Bazley's matrices for the lowest S state of two particles of masses 2 and 1 around a charge 2

In the continuum, with a fixed nucleus, in units of 1/2 bohr and 4 hartree,
H = p₁²/4 + p₂²/2 − 1/r₁ − 1/r₂ + 1/(2r₁₂).
Bound E, the bottom of the spectrum with L = 0 and even parity.

Final and intermediate bounds are rounded outwards (lower ones down, upper ones up), with their coefficients rounded in the safe direction. Gaps come from the printed bounds.

1. No repulsion. The lowest S levels Eₖ are −3/2 (1s1s), −9/8 (1s2s), −19/18 (1s3s) and −33/32 (1s4s), with the continuum at −1, so E ≥ −1.5. The radial functions, before normalizing, are
1s of particle 1: e^(−2r); 1s of particle 2: e^(−r); 2s of particle 2: (2 − r)e^(−r/2); 3s of particle 2: (27 − 18r + 2r²)e^(−r/3).

2. The matrix B of r₁₂. With x < y the two radii, r₁₂'s Legendre series contains (x²/(3y) + y)P₀. Call the radial integrals Dₖ. For example, particle 1's 1s cloud, spherically averaged, lies at a mean distance r + 1/(4r) − (1/(4r) + 1/4)e^(−4r) from a point at radius r.
B₁₁ = D₀ = 185/108
B₁₂ = D₀ ≈ −0.518977
B₂₂ = D₀ = 6.05816
B₁₃ = D₀ ≈ −0.223351
B₂₃ = D₀ ≈ −1.83543
B₃₃ = D₀ ≈ 13.5265

3. Projecting the repulsion. On any span of these states, 1/(2r₁₂) ≥ B⁻¹/2 by Cauchy–Schwarz, while states outside it keep at least the next bare level. With 1s1s alone, B₁₁ ≤ 1.7130 gives E ≥ min(−3/2 + 1/(2·1.7130), −9/8) = −4139/3426 ≥ −1.2082.
For more states, let M = 2B + diag(1/(Eₖ − e)). By Sylvester's law of inertia, the projected operator has as many levels below e as there are Eₖ < e, less the number of M's negative pivots. Each M below comes from the rounded B, and its pivots have the same signs with the exact B.
With 1s2s added, at e = −1.2044, above one bare level, M ≈ [0.04298, −1.037954; −1.037954, 24.71078] has pivots 0.043, −0.36. So E ≥ −1.2044.
With 1s3s added, at e = −1.2035, above one bare level, M ≈ [0.05324, −1.037954, −0.446702; −1.037954, 24.85517, −3.67086; −0.446702, −3.67086, 33.8123] has pivots 0.053, 4.62, −3.11. So E ≥ −1.2035.
Likewise, at e = −1.0397, above three bare levels, M ≈ [1.25343, −1.037954, −0.446702; −1.037954, 0.39299, −3.67086; −0.446702, −3.67086, −36.0164] has pivots 1.25, −0.47, −1.18, so the second S level is at least −1.0397.

4. A trial state. Couple the orbitals e^(−3r) (s) and e^(−r) (s), which have ⟨p²⟩ = 9 and 1, and ⟨1/r⟩ = 3 and 1.
The first has the potential 1/r − (1/r + 3)e^(−6r), which over the second's radial density 4r²e^(−2r) gives F⁰ = 1 − 0.0625 − 0.046875 = 0.890625.
Multiplying the exponents by t gives ⟨H⟩ ≤ 2.75t² − 3.554687t, whose minimum at t ≈ 0.6463 proves E ≤ −1.1487.

Result: −1.2035 ≤ E ≤ −1.1487. Relative to the trial energy's rise above step 1, 0.3513, the gaps are 16.9% (one state), 15.9% (two states) and 15.6% (three states). A large basis gives −1.1577 (uncertified), 0.0458 above the lower bound and 0.009 below the upper. Removing the outer particle within this sector takes between 0.594 and 0.814 hartrees.